Casimir bounds for Mn₄Cr₃ as a 7-site fragment of the triangular lattice

Sites 1, 2, 3 are Cr³⁺ (s = 3/2); sites 4, 5, 6, 7 are Mn²⁺ (s = 5/2). H = Σ J Sᵢ·Sⱼ over 9 bonds (model values, cm⁻¹):
J = 8 on 1–2, 2–3, 2–5, 2–6, 3–4, 3–6
J = 4 on 5–6, 5–7, 6–7
Bound E₀, the lowest of its 82,944 energies, by splitting H into solvable pieces.

Bounds are rounded outwards (lower ones down, upper ones up). Gaps, the slack and its shares come from the printed numbers.

If H is a sum of pieces, E₀ is at least the sum of their lowest eigenvalues. S(A) sums the spins on the sites A, so S(A)² = Σ s(s+1) + 2Σ Sᵢ·Sⱼ. Two such spins of sizes a and b, coupled to c (written a ⊗ b → c), have S(A)·S(B) = [c(c+1) − a(a+1) − b(b+1)]/2.

Minimizing each bond, E₀ ≥ −2×8×(3/2)×(3/2 + 1) − 4×8×(3/2)×(5/2 + 1) − 3×4×(5/2)×(5/2 + 1) = −333. That would need S₆·S(2,3,5,7) = −2×5.25 − 2×8.75 = −28, below its minimum −22.5.

A star is a site with some of its neighbours. A linear program shares the couplings among stars:
  8 S₂·S(1,3,5,6) ≥ −8×(3/2)×(8 + 1) = −108
  8 S₃·S(4,6) ≥ −8×(3/2)×(5 + 1) = −72
  2 S₅·S(6,7) ≥ −2×(5/2)×(5 + 1) = −30
  2 S₆·S(5,7) ≥ −2×(5/2)×(5 + 1) = −30
  2 S₇·S(5,6) ≥ −2×(5/2)×(5 + 1) = −30
Pairs in several pieces get their full J: 2×2 = 4 on 5–6, 5–7, 6–7. So E₀ ≥ −108 − 72 − 30 − 30 − 30 = −270. No weights do better: ⟨Sᵢ·Sⱼ⟩ = −3.75 on 1–2, 2–5, 2–6, 3–6; −2.25 on 2–3; −5.25 on 3–4; −7.5 on 5–6, 5–7, 6–7 obeys all such inequalities at this energy. But it makes S(5,6,7)² = 26.25 + 2×(−3×7.5) = −18.75, below its minimum 0.75.

Adding triangles:
  8 S₂·S(1,5) ≥ −8×(3/2)×(4 + 1) = −60
  4 S(2,3,6)² ≥ 4×(1/2)×(3/2) = 3
  2 S(5,6,7)² ≥ 2×(1/2)×(3/2) = 1.5
  8 S₃·S₄ ≥ −8×(3/2)×(5/2 + 1) = −42
Subtract the squares' s(s+1) terms, 8×3.75 + 10×8.75 = 117.5. So E₀ ≥ −60 + 3 + 1.5 − 42 − 117.5 = −215. Bicliques such as S(2,6)·S(3,5) gain nothing.

S(A)², S(B)² and S(A)·S(B) commute, so mixed pieces are solvable too, bonded or not:
  4 S₂·S(1,5,6) + (6/11) S(1,5,6)² is least at 3/2 ⊗ 11/2 → 4: 4×(−39/4) + (6/11)×(143/4) = −39/2
  8 S₃·S(2,4,6) + (12/11) S(2,4,6)² is least at 3/2 ⊗ 11/2 → 4: 8×(−39/4) + (12/11)×(143/4) = −39
  −(12/11) S₁·S(5,6) + (9/44) S(5,6)² is least at 3/2 ⊗ 4 → 11/2: −(12/11)×6 + (9/44)×20 = −27/11
  4 S₂·S(1,5) ≥ −4×(3/2)×(4 + 1) = −30
  −(24/11) S₄·S(2,6) + (10/11) S(2,6)² is least at 5/2 ⊗ 3 → 11/2: −(24/11)×(15/2) + (10/11)×12 = −60/11
  4 S₇·S(5,6) + (5/4) S(5,6)² is least at 5/2 ⊗ 4 → 3/2: 4×(−25/2) + (5/4)×20 = −25
Pairs in several pieces get their full J: 2×4 = 8 on 1–2, 2–5; 12/11 − 12/11 = 0 on 1–5, 1–6; 24/11 − 24/11 = 0 on 2–4, 4–6; 4 + 24/11 + 20/11 = 8 on 2–6; 5/2 + 12/11 + 9/22 = 4 on 5–6. Subtract the squares' s(s+1) terms, (28/11)×(15/4) + (78/11)×(35/4) = 1575/22. So E₀ ≥ −39/2 − 39 − 27/11 − 30 − 60/11 − 25 − 1575/22 = −193.

Any state's mean energy bounds E₀ from above. A collinear state with 2, 3, 7 down frustrates 2–3, 5–6 and gives −4×30 − 2×25 − 18 + 18 + 25 = −145. In a coupled state Sᵢ acts as gᵢS(A) (projection theorem), with g = 1 at first. Joining A to B adds the energy K times the product S(A)·S(B), where K = Σ J gᵢgⱼ over the bonds between them:
  Align S(1,6) to 4: g = 3/8 for s = 3/2 and 5/8 for s = 5/2.
  Align S(2,7) to 4: g = 3/8 for s = 3/2 and 5/8 for s = 5/2.
  S(2,7) with S₅, 4 ⊗ 5/2 → 3/2: product (3.75 − 20 − 8.75)/2 = −12.5, K = 8×(3/8) + 4×(5/8) = 5.5, energy −68.75; g scales by (20 − 12.5)/3.75 = 2 and −1.
  S(1,6) with S(2,5,7), 4 ⊗ 3/2 → 5/2: product (8.75 − 20 − 3.75)/2 = −7.5, K = 8×(3/8)×(3/4) + 8×(5/8)×(3/4) + 4×(−1)×(5/8) + 4×(5/8)×(5/4) = 6.625, energy −49.6875; g scales by (20 − 7.5)/8.75 = 10/7 and −3/7.
  S(1,2,5,6,7) with S₄, 5/2 ⊗ 5/2 → 5: product (30 − 8.75 − 8.75)/2 = 6.25, K = 0, energy 0; g scales by 1/2 and 1/2.
  S(1,2,4,5,6,7) with S₃, 5 ⊗ 3/2 → 7/2: product (15.75 − 30 − 3.75)/2 = −9, K = 8×(−9/56) + 8×(1/2) + 8×(25/56) = 44/7, energy −396/7.
So E₀ ≤ −68.75 − 49.6875 − 396/7 < −175.00, with S = 7/2.

method | certified E₀ | relative gap to −183.62
9 bonds | ≥ −333.00 | 81%
+ 31 stars | ≥ −270.00 | 47%
+ 3 triangles | ≥ −215.00 | 17%
+ 2 bicliques | ≥ −215.00 | 17%
6 pieces as above | ≥ −193.00 | 5.1%
best mixed pieces found (0.2 s) | ≥ −192.96 | 5.1%
SDP, ⟨O†O⟩ ≥ 0 for O linear in the spins (21 moments, <0.1 s) | ≥ −229.88 | 25%
SDP, O quadratic (252 moments, <0.1 s) | ≥ −185.58 | 1.1%
collinear | ≤ −145.00 | 21%
coupled | ≤ −175.00 | 4.7%
diagonalization (blocks ≤ 1224, 2 s) | −183.63 to −183.62 | 0

Uncertified ⟨Sᵢ·Sⱼ⟩ in the ground state (coupled state in brackets): −2.76 (−2.11) on 1–2, 0.09 (1.45) on 2–3, −4.27 (−4.69) on 2–5, −2.53 (−3.52) on 2–6, −4.70 (−4.50) on 3–4, −3.67 (−4.02) on 3–6, 2.27 (4.69) on 5–6, −6.53 (−7.81) on 5–7, −5.99 (−5.86) on 6–7. The last split's slack, −183.62 + 193 = 9.38, divides among its pieces by how far their means in that state (from unrounded correlations) exceed their minima:
piece | mean | minimum | share
4 S₇·S(5,6) + 1.25 S(5,6)² | −22.52 | −25 | 26%
4 S₂·S(1,5) | −28.1 | −30 | 20%
4 S₂·S(1,5,6) + (6/11) S(1,5,6)² | −17.8 | −19.5 | 18%
−(24/11) S₄·S(2,6) + (10/11) S(2,6)² | −3.95 | −60/11 | 16%
8 S₃·S(2,4,6) + (12/11) S(2,4,6)² | −37.84 | −39 | 12%
−(12/11) S₁·S(5,6) + (9/44) S(5,6)² | −1.81 | −27/11 | 7%
Rounding makes the shares total 99%.

Diagonalization finds S = 5/2 for the ground state, not the coupled state's 7/2. It puts other total spins, led by 3/2, above −183.49, so at least 0.13 cm⁻¹ higher.